A ground-state mean from energy bounds: a compass model in a field on a triangle with a tail

Each site has a spin ½ with Pauli matrices X, Y, Z, and a string is a product of these. Enclose ⟨O⟩ in any ground state, for
  (a) H = −Y₁Y₂ − Z₁Z₃ − X₂X₃ − Y₃Y₄ − Z₁ − Z₂ − Z₃ − Z₄
    O = X₂X₃
  (b) H = −3X₁X₂ − Y₁Y₃ − Z₂Z₃ − X₃X₄ − X₁ − X₂ − 2X₃ − X₄
    O = X₁X₂ + X₃X₄

Bounds are rounded outwards (lower ones down, upper ones up). Percentages come from the rounded numbers as printed.

(a) For an upper bound, start from the state with Z₁ = Z₂ = Z₃ = Z₄ = 1. With c = cos θ and s = sin θ, U = exp(iθG/2) has U†PU = cP + i·sPG if P anticommutes with G. Apply U in turn for
  G = X₂Y₃, c₁ = 24/25, s₁ = −7/25
  G = X₁Y₂, c₂ = 24/25, s₂ = 7/25
  G = Y₃X₄, c₃ = 24/25, s₃ = 7/25
Only products of the fixed strings have nonzero means in the starting state, so ⟨Y₁Y₂⟩ = s₂ = 7/25, ⟨Z₁Z₃⟩ = c₁c₂c₃ = 13824/15625, ⟨X₂X₃⟩ = −s₁c₂c₃ = 4032/15625, ⟨Y₃Y₄⟩ = s₃ = 7/25, ⟨Z₁⟩ = c₂ = 24/25, ⟨Z₂⟩ = c₁c₂ = 576/625, ⟨Z₃⟩ = c₁c₃ = 576/625, ⟨Z₄⟩ = c₃ = 24/25. This gives ⟨H⟩ = −7/25 − 13824/15625 − 4032/15625 − 7/25 − 24/25 − 576/625 − 576/625 − 24/25 ≤ −5.4659.

If K = H + λO has ⟨K⟩ ≥ L in every state, then in a ground state λ⟨O⟩ is at least L minus the trial energy.

For λ = 1/2, K = −Y₁Y₂ − Z₁Z₃ − (1/2)X₂X₃ − Y₃Y₄ − Z₁ − Z₂ − Z₃ − Z₄. On any set of mutually anticommuting strings P, Σ⟨P⟩² ≤ 1, because the operator Σ⟨P⟩P has the mean Σ⟨P⟩² and squares to that same number. These inequalities can be added with weights. The weighted sets
  2 × {Y₁Y₂, Z₁}
  2 × {Y₁Y₂, X₂X₃, Z₂}
  1 × {Y₁Y₂, Z₁Z₃, X₂X₃}
  2 × {X₂X₃, Y₃Y₄, Z₃}
  1 × {Z₁Z₃, X₂X₃, Y₃Y₄}
  2 × {Y₃Y₄, Z₄}
add up to 5⟨Y₁Y₂⟩² + 2⟨Z₁Z₃⟩² + 6⟨X₂X₃⟩² + 5⟨Y₃Y₄⟩² + 2⟨Z₁⟩² + 2⟨Z₂⟩² + 2⟨Z₃⟩² + 2⟨Z₄⟩² ≤ 10. By Cauchy–Schwarz, with each squared coupling divided by its coefficient in that sum,
  ⟨K⟩² ≤ 10·(1/5 + 1/2 + (1/4)/6 + 1/5 + 1/2 + 1/2 + 1/2 + 1/2) = 353/12,
so ⟨O⟩ ≥ (−√(353/12) + 5.4659)/(1/2) ≥ 0.084.

For λ = −1, K = −Y₁Y₂ − Z₁Z₃ − 2X₂X₃ − Y₃Y₄ − Z₁ − Z₂ − Z₃ − Z₄. The weighted sets
  5 × {Y₁Y₂, Z₁}
  6 × {Y₁Y₂, X₂X₃, Z₂}
  3 × {Y₁Y₂, Z₁Z₃, X₂X₃}
  6 × {X₂X₃, Y₃Y₄, Z₃}
  3 × {Z₁Z₃, X₂X₃, Y₃Y₄}
  5 × {Y₃Y₄, Z₄}
add up to 14⟨Y₁Y₂⟩² + 6⟨Z₁Z₃⟩² + 18⟨X₂X₃⟩² + 14⟨Y₃Y₄⟩² + 5⟨Z₁⟩² + 6⟨Z₂⟩² + 6⟨Z₃⟩² + 5⟨Z₄⟩² ≤ 28. By Cauchy–Schwarz,
  ⟨K⟩² ≤ 28·(1/14 + 1/6 + 4/18 + 1/14 + 1/5 + 1/6 + 1/6 + 1/5) = 1594/45,
so ⟨O⟩ ≤ (√(1594/45) − 5.4659) ≤ 0.486.

Hence 0.084 ≤ ⟨O⟩ ≤ 0.486, which is 20% of [−1, 1]. Numerically (uncertified) ⟨O⟩ ≈ 0.287.

(b) For an upper bound, take these blocks side by side (unnormalized, with Z = 1 on ↑):
  6|↑↑↑⟩ + 6|↑↑↓⟩ + 5|↑↓↑⟩ + 7|↑↓↓⟩ + 7|↓↑↑⟩ + 5|↓↑↓⟩ + 6|↓↓↑⟩ + 6|↓↓↓⟩ on sites 1, 2 and 3, with ⟨X₁⟩ = ⟨X₂⟩ = 72/73, ⟨X₃⟩ = ⟨X₁X₂⟩ = 71/73, ⟨Y₁Y₃⟩ = ⟨Z₂Z₃⟩ = 12/73
  |↑⟩ + |↓⟩ on site 4, with ⟨X₄⟩ = 1
A term's mean is the product of its parts' means in the blocks. This gives ⟨H⟩ = −3·(71/73) − 12/73 − 12/73 − 71/73 − 72/73 − 72/73 − 2·(71/73) − 1 = −667/73 ≤ −9.1369.

For λ = 1/2, K = −(5/2)X₁X₂ − Y₁Y₃ − Z₂Z₃ − (1/2)X₃X₄ − X₁ − X₂ − 2X₃ − X₄. The weighted sets
  2 × {Z₂Z₃, X₂}
  5 × {X₁X₂, Y₁Y₃, Z₂Z₃}
  2 × {Y₁Y₃, X₁}
  4 × {Y₁Y₃, Z₂Z₃, X₃}
  2 × {X₄}
  1 × {Y₁Y₃, Z₂Z₃, X₃X₄}
add up to 5⟨X₁X₂⟩² + 12⟨Y₁Y₃⟩² + 12⟨Z₂Z₃⟩² + ⟨X₃X₄⟩² + 2⟨X₁⟩² + 2⟨X₂⟩² + 4⟨X₃⟩² + 2⟨X₄⟩² ≤ 16. By Cauchy–Schwarz,
  ⟨K⟩² ≤ 16·((25/4)/5 + 1/12 + 1/12 + (1/4)/1 + 1/2 + 1/2 + 4/4 + 1/2) = 200/3,
so ⟨O⟩ ≥ (−√(200/3) + 9.1369)/(1/2) ≥ 1.943.

For λ = −1, K = −4X₁X₂ − Y₁Y₃ − Z₂Z₃ − 2X₃X₄ − X₁ − X₂ − 2X₃ − X₄. The weighted sets
  1 × {Z₂Z₃, X₂}
  4 × {X₁X₂, Y₁Y₃, Z₂Z₃}
  1 × {Y₁Y₃, X₁}
  2 × {Y₁Y₃, Z₂Z₃, X₃}
  1 × {X₄}
  2 × {Y₁Y₃, Z₂Z₃, X₃X₄}
add up to 4⟨X₁X₂⟩² + 9⟨Y₁Y₃⟩² + 9⟨Z₂Z₃⟩² + 2⟨X₃X₄⟩² + ⟨X₁⟩² + ⟨X₂⟩² + 2⟨X₃⟩² + ⟨X₄⟩² ≤ 11. By Cauchy–Schwarz,
  ⟨K⟩² ≤ 11·(16/4 + 1/9 + 1/9 + 4/2 + 1 + 1 + 4/2 + 1) = 1111/9,
so ⟨O⟩ ≤ (√(1111/9) − 9.1369) ≤ 1.974.

Hence 1.943 ≤ ⟨O⟩ ≤ 1.974, which is 0.78% of [−2, 2]. Numerically ⟨O⟩ ≈ 1.960.